Density-matrix conditions for a 12-site piece of the triangular lattice in the attractive Hubbard model

The sites, with one orbital each, lie on a triangular grid:

 1   2
   3       4   5
 6   7   8   9
  10  11
    12

The 19 nearest-neighbour bonds are 1–2–3, 4–5, 6–7–8–9, 10–11–12, 1–3, 3–6, 3–7, 4–8, 4–9, 5–9, 6–10, 7–10, 7–11, 8–11 and 10–12. The Hamiltonian is H = −t Σ hᵢⱼ + U Σ nᵢ↑nᵢ↓, where hᵢⱼ = Σσ (c†ᵢσ cⱼσ + h.c.) hops along a bond. Here t = −1 and U = −2, so energies are in units of |t|.

We bound E₀, the lowest energy of this finite lattice model with six electrons and any spin, by minimizing ⟨H⟩ under conditions that every two-electron density matrix obeys. The dual solutions are verified in interval arithmetic.

Bounds are rounded outwards (lower ones down, upper ones up). Gaps, gains and their percentages come from the printed numbers.

The one-electron levels are −2.160, −1.786, −1.575, −1 (three times), −0.780, 0.443, 0.732, 2.016, 2.509 and 3.601, so six free electrons close a shell below a gap of 0.575. The best determinant found gives E₀ ≤ −13.3953 and a Lanczos vector of spin 0 over 48,400 determinants gives E₀ ≤ −13.7725, a correlation energy of 0.3772.

Averaged over spin rotations and the four permutations of the sites that preserve H, the one- and two-electron density matrices have 2967 distinct entries, which fix ⟨H⟩ and are tied by ⟨Σnᵢ⟩ = 6 and ⟨c†c(Σnᵢ − 6)⟩ = 0. Condition D asks for ⟨A†A⟩ ≥ 0 for every combination A of products cc, which gives blocks of 78 singlet and 66 triplet pairs. Alone, it lets all 15 electron pairs take the ground state of two electrons with the one-body terms divided by 5. That energy is at least −2.2348 for a singlet and −0.7891 for a triplet, so E₀ ≥ 15×(−2.2348) = −33.5220. This puts 2.69 electrons in one orbital.

Q does the same for c†c†, and G for c†c less a constant, with 144 charge and 144 spin operators. T1 and T2 ask for ⟨A†A + AA†⟩ ≥ 0 with A made of ccc or of c†cc, in which three-electron terms cancel. Here their terms lie on at most two sites or on one of the 31 connected triples. Symmetry splits the blocks further.

conditions | largest block | seconds | E₀ ≥ | gap/correlation energy
DQ | 57 | 10 | −33.165 | 5141%
DG | 102 | 15 | −13.8645 | 24%
DQG | 102 | 15 | −13.8611 | 23%
DQG + T1 | 141 | 18 | −13.8610 | 23%
DQG + T2 terms within a bond | 102 | 15 | −13.8610 | 23%
DQG + T2 terms on any two sites | 286 | 23 | −13.8422 | 18%
DQG + T1 + T2 | 433 | 58 | −13.8115 | 10%

The optima found violate the missing conditions by these lowest eigenvalues, for A with a unit vector of coefficients over distinct products of spin orbitals.

optimum | Q (singlet, triplet) | G (charge, spin) | T1 (spin ½, 3/2) | T2 (spin ½, 3/2)
D | −0.92, −0.92 | −3.4, −5.4 | −1.3, −1.2 | −5.3, −5.3
DQ | imposed | −2.0, −2.1 | −0.39, −0.32 | −2.0, −2.0
DG | −0.013, ≥ 0 | imposed | −0.0035, ≥ 0 | −0.022, −0.0074
DQG | imposed | imposed | −0.0020, ≥ 0 | −0.017, −0.0074
DQG + T1 | imposed | imposed | imposed | −0.016, −0.0072

A most violated T2 operator at the DQG optimum has 1%, 70% and 29% of its weight on one, two and three sites. Of the 0.0496 that T1 and T2 gain together, T1 alone brings 0.2% and T2 within bonds 0.2%. Taking one block out of DQG lowers its unrounded bound by 18.383 for G's spin block, 0.022 for D's singlets, 0.009 for G's charge block, 0.003 for D's triplets and 0.003 for Q's singlets, and by under 0.001 for Q's triplets. Some of the uncertified optimal moments compare with the symmetry-averaged trial state's as follows.

moment | DQ | DQG | all five | trial state
⟨n₁⟩ | 0.145 | 0.056 | 0.057 | 0.055
⟨n₃⟩ | 0.668 | 0.673 | 0.672 | 0.679
⟨n₄⟩ | 0.598 | 0.170 | 0.173 | 0.167
⟨n₅⟩ | 0.254 | 0.122 | 0.124 | 0.116
⟨n₆⟩ | 0.630 | 0.882 | 0.873 | 0.888
⟨n₁↑n₁↓⟩ | 0.333 | 0.006 | 0.006 | 0.005
⟨n₃↑n₃↓⟩ | 1.557 | 0.190 | 0.184 | 0.184
⟨n₄↑n₄↓⟩ | 1.411 | 0.031 | 0.030 | 0.026
⟨n₅↑n₅↓⟩ | 0.585 | 0.018 | 0.017 | 0.015
⟨n₆↑n₆↓⟩ | 1.468 | 0.275 | 0.263 | 0.264
⟨h₁₂⟩ | −0.056 | 0.096 | 0.097 | 0.099
⟨h₁₃⟩ | −0.212 | −0.368 | −0.371 | −0.372
⟨h₃₆⟩ | −0.366 | −0.884 | −0.891 | −0.916
⟨h₃₇⟩ | −0.334 | −0.801 | −0.804 | −0.802
⟨h₄₅⟩ | −0.226 | −0.258 | −0.264 | −0.257
⟨S₁·S₂⟩ | −0.010 | −0.0002 | −0.0002 | −0.0004
⟨S₁·S₃⟩ | −0.032 | −0.018 | −0.017 | −0.017
⟨S₃·S₆⟩ | −0.056 | −0.064 | −0.067 | −0.071
⟨S₃·S₇⟩ | −0.044 | −0.047 | −0.051 | −0.052
natural occupation 2 | 0.969 | 1.911 | 1.915 | 1.923
natural occupation 3 | 0.955 | 1.826 | 1.831 | 1.858
natural occupation 4 | 0.733 | 0.123 | 0.123 | 0.110
natural occupation 5 | 0.631 | 0.077 | 0.076 | 0.067

As U varies, the first three rungs give these lower bounds.

U | best determinant | trial spin | E₀ ≤ | DQ | DG | DQG | last gap/correlation energy
−4 | −16.465 | 0 | −17.624 | −61.878 | −17.905 | −17.902 | 24%
1 | −10.019 | 0 | −10.132 | −10.359 | −10.155 | −10.149 | 15%
2 | −9.263 | 0 | −9.544 | −10.084 | −9.656 | −9.630 | 31%
4 | −8.657 | 0 | −9.144 | −9.904 | −9.330 | −9.292 | 30%
8 | −8.520 | 0 | −8.823 | −9.805 | −9.125 | −9.060 | 78%
16 | −8.520 | 1 | −8.635 | −9.752 | −9.020 | −8.939 | 264%